Weighted clusters for the spin-1/2 XY model on the anisotropic kagome lattice, J = (−1, 1), Δ = 0

Spins 1/2 sit on the infinite anisotropic kagome lattice. Its 2D cell has three sites (A, B1, B2), and B1(0,1) is B1 shifted by (0,1) cells. Each cell's six bonds form two symmetry classes:
class 1, J₁ = −1: A–B1, A–B1(0,1), A–B2, A–B2(−1,1) (making a connected net)
class 2, J₂ = 1: B1–B2, B1–B2(−1,0) (making chains)
H = Σ J (SˣᵢSˣⱼ + SʸᵢSʸⱼ + Δ SᶻᵢSᶻⱼ) counts each bond once, with Δ = 0 and ħ = 1. Bound the ground-state energy per site, e.

Bounds are rounded outwards (lower ones down, upper ones up). Unless stated otherwise, gaps and percentages come from the printed numbers.

Let t₁, t₂ be the means of ⟨SˣSˣ + SʸSʸ⟩ over each class and z₁, z₂ those of ⟨SᶻSᶻ⟩ over each class. Then e = −(4/3)t₁ + (2/3)t₂. One bond splits by its total Sᶻ, with levels −0.5, 0.5, 0. Term by term, e ≥ −2 × 0.5 = −1.0000.

Any state bounds e from above. These repeat a unit along the given cell vectors, perhaps with commuting or disjoint gates on top, so that interval arithmetic can evaluate them on the infinite lattice.
optimized unit | repeated by | e ≤
three unentangled spins | (1,0) (0,1) | −0.25 + 10⁻⁶
three spins with 6 commuting gates exp(−iθSᶻSᶻ), one a bond, in local axes | (1,0) (0,1) | −0.2732
one 12-site cluster | (2,−2) (1,1) | −0.2793
one 12-site cluster joined by three 3-site gates | (2,−2) (1,1) | −0.2899

For Anderson's cluster bound, spread one cell's total couplings, −4 for t₁, 2 for t₂, 0 for z₁ and 0 for z₂, over the matching terms in a cluster, to make an operator W. Averaged over its symmetry copies, ⟨W⟩ = 3e in the ground state, so e ≥ λ/3 for its lowest eigenvalue λ. The weights can be tuned, and other terms added with weights that cancel over equivalent places, since neither changes that average. These are six of 50 clusters tried with tuned weights, each the best trade-off of bound and simplicity in its size range, except IV, picked as a weaker contrast:
I, A with its four neighbours: A, B1, B2, B1(0,1), B2(−1,1)
II, A with its four neighbours and two further sites: A, B1, B2, B1(0,1), B2(−1,1), B1(−1,1), A(−1,1)
III, a triangle with its six neighbours: A, B1, B2, A(0,−1), A(1,−1), B1(1,0), B2(−1,0), B1(0,1), B2(−1,1)
IV, A with its four neighbours and four further sites: A, B1, B2, B1(0,1), B2(−1,1), A(0,1), A(0,−1), A(1,−1), A(−1,1)
V, a hexagon with its six neighbours: A, B2, B1(1,0), A(1,0), B2(0,1), B1(0,1), A(0,1), A(1,−1), B1, B2(1,0), B1(1,1), B2(−1,1)
VI, A with its four neighbours and nine further sites: A, B1, B2, B1(0,1), B2(−1,1), B1(−1,1), A(−1,1), B1(1,0), A(1,−1), B2(−1,0), A(0,−1), B2(0,1), A(0,1), A(−1,0)

The table has certified lower bounds on e, with the number of free weights in brackets. The gap is from a row's best bound to the best trial state's energy, relative to that energy's magnitude, 0.2899.
cluster | sites | bonds by class | equal weights | tuned weights | added pair terms | added four-site terms | gap | seconds
I | 5 | 4+2 | −0.3334 | none free | none free | none free | 15% | <0.1
II | 7 | 6+3 | −0.3334 | −0.3243 (14) | −0.3231 (20) | −0.3222 (75) | 11% | 0.3
III | 9 | 8+4 | −0.3334 | −0.3197 (10) | −0.3197 (12) | not run | 10% | 0.3
IV | 9 | 8+2 | −0.4886 | −0.3334 (2) | none free | none free | 15% | 0.6
V | 12 | 12+6 | −0.3334 | −0.3180 (6) | −0.3162 (10) | not run | 9.1% | 2
VI | 14 | 14+6 | −0.3576 | −0.3150 (16) | −0.3143 (58) | not run | 8.4% | 28
On VI, tuned weights close 63% of the gap from −0.3576 and added pair terms 1.0%. The 7 sites of II beat the 9 of IV by 0.0112.

Number the sites of V from 1 to 12. Each row's terms share its weight evenly.
for | terms | equal weight | mean in a ground state of that W | tuned weight
t₁ | 1–2, 1–6, 3–4, 4–5 | −4/3 | 0.001 | −1.46
t₁ | 1–9, 1–12, 4–10, 4–11 | −4/3 | 0.250 | −1.27
t₁ | 2–8, 3–8, 5–7, 6–7 | −4/3 | 0.250 | −1.27
t₂ | 2–3, 5–6 | 2/3 | −0.001 | 0.73
t₂ | 2–9, 3–10, 5–11, 6–12 | 4/3 | −0.250 | 1.27
z₁ | 1–2, 1–6, 3–4, 4–5 | 0 | −0.0002 | 0.28
z₁ | 1–9, 1–12, 4–10, 4–11 | 0 | −0.125 | −0.14
z₁ | 2–8, 3–8, 5–7, 6–7 | 0 | −0.125 | −0.14
z₂ | 2–3, 5–6 | 0 | −0.0002 | 0.14
z₂ | 2–9, 3–10, 5–11, 6–12 | 0 | −0.125 | −0.14
Equal weights let t₁ be 0.001 on 1–2 but 0.250 on the equivalent 2–8. Tuning gives these two terms the weights −0.37 and −0.32, and both means become 0.159 in a mixture of the tuned W's lowest states. For total Sᶻ = 0, 1, 2, 3, 4, W's lowest levels are −0.9538, −0.9539, −0.9282, −0.8864, −0.7177, and no other sector goes below the least of them. With these rounded weights, interval Cholesky factorization proves W ≥ −0.9539, so e ≥ −0.3180.

That optimum still tells apart operators that the lattice makes equivalent. Added terms equalize the sets (a) and (b) in turn, each the best of up to four tried, using two of the four further free weights.
set | added terms | mean just before its turn | weight
(a) | Sᶻ₁Sᶻ₃, Sᶻ₁Sᶻ₅, Sᶻ₂Sᶻ₄, Sᶻ₄Sᶻ₆ | 0.003 | 0.089
(a) | Sᶻ₇Sᶻ₁₁, Sᶻ₇Sᶻ₁₂, Sᶻ₈Sᶻ₉, Sᶻ₈Sᶻ₁₀ | −0.065 | −0.089
(b) | Sᶻ₃Sᶻ₅, Sᶻ₂Sᶻ₆ | 0.011 | 0.045
(b) | Sᶻ₉Sᶻ₁₂, Sᶻ₁₀Sᶻ₁₁ | −0.026 | −0.045
The ten earlier weights are now −1.429, −1.285, −1.286, 0.714, 1.286, 0.224, −0.112, −0.112, 0.112, −0.112. With this rounding, W ≥ −0.9486, so e ≥ −0.3162, a gain of 0.0018. With unrounded weights, the two steps bring 85% and 15% of the gain.

The best lower bound is the table's entry for VI with added pair terms, whose certificate isn't printed. So −0.3143 ≤ e ≤ −0.2899, which is 0.0399 to 0.0643 below the unentangled state's −0.25. Diagonalizing 12 sites with periods (2,−2) (1,1) gives an uncertified −0.3087.
uncertified mean | optimum of cluster VI | best trial state | difference × coefficient in e
t₁ | 0.1570 | 0.1418 | 0.0203
t₂ | −0.1574 | −0.1513 | 0.0041
z₁ | −0.0694 | −0.0565 | 0.0000
z₂ | −0.0709 | −0.0575 | 0.0000
The last column adds up to 0.0244, which is cluster VI's gap.

Retuning cluster V, without added terms, at other values of Δ gives these bounds, beside its uncertified means:
Δ | e ≥ | t₁ | t₂ | z₁ | z₂
−0.6 | −0.4358 | 0.18 | 0.02 | −0.18 | 0.18
−0.4 | −0.3691 | 0.20 | 0.02 | −0.15 | 0.15
−0.2 | −0.3311 | 0.16 | −0.14 | −0.09 | −0.04
0.2 | −0.3122 | 0.12 | −0.21 | −0.04 | −0.11
0.4 | −0.3231 | 0.08 | −0.28 | −0.02 | −0.14
0.8 | −0.3613 | 0.05 | −0.30 | 0.01 | −0.15
Used as a trial state at another Δ, the original ground state has energy e + (−(4/3)z₁ + (2/3)z₂)(Δ), which can't be below that row's bound. Since e ≤ −0.2899, Δ = 0.4 gives −(4/3)z₁ + (2/3)z₂ ≥ (−0.3231 + 0.2899)/0.4 ≥ −0.083 and Δ = −0.4 gives −(4/3)z₁ + (2/3)z₂ ≤ (−0.3691 + 0.2899)/(−0.4) ≤ 0.198.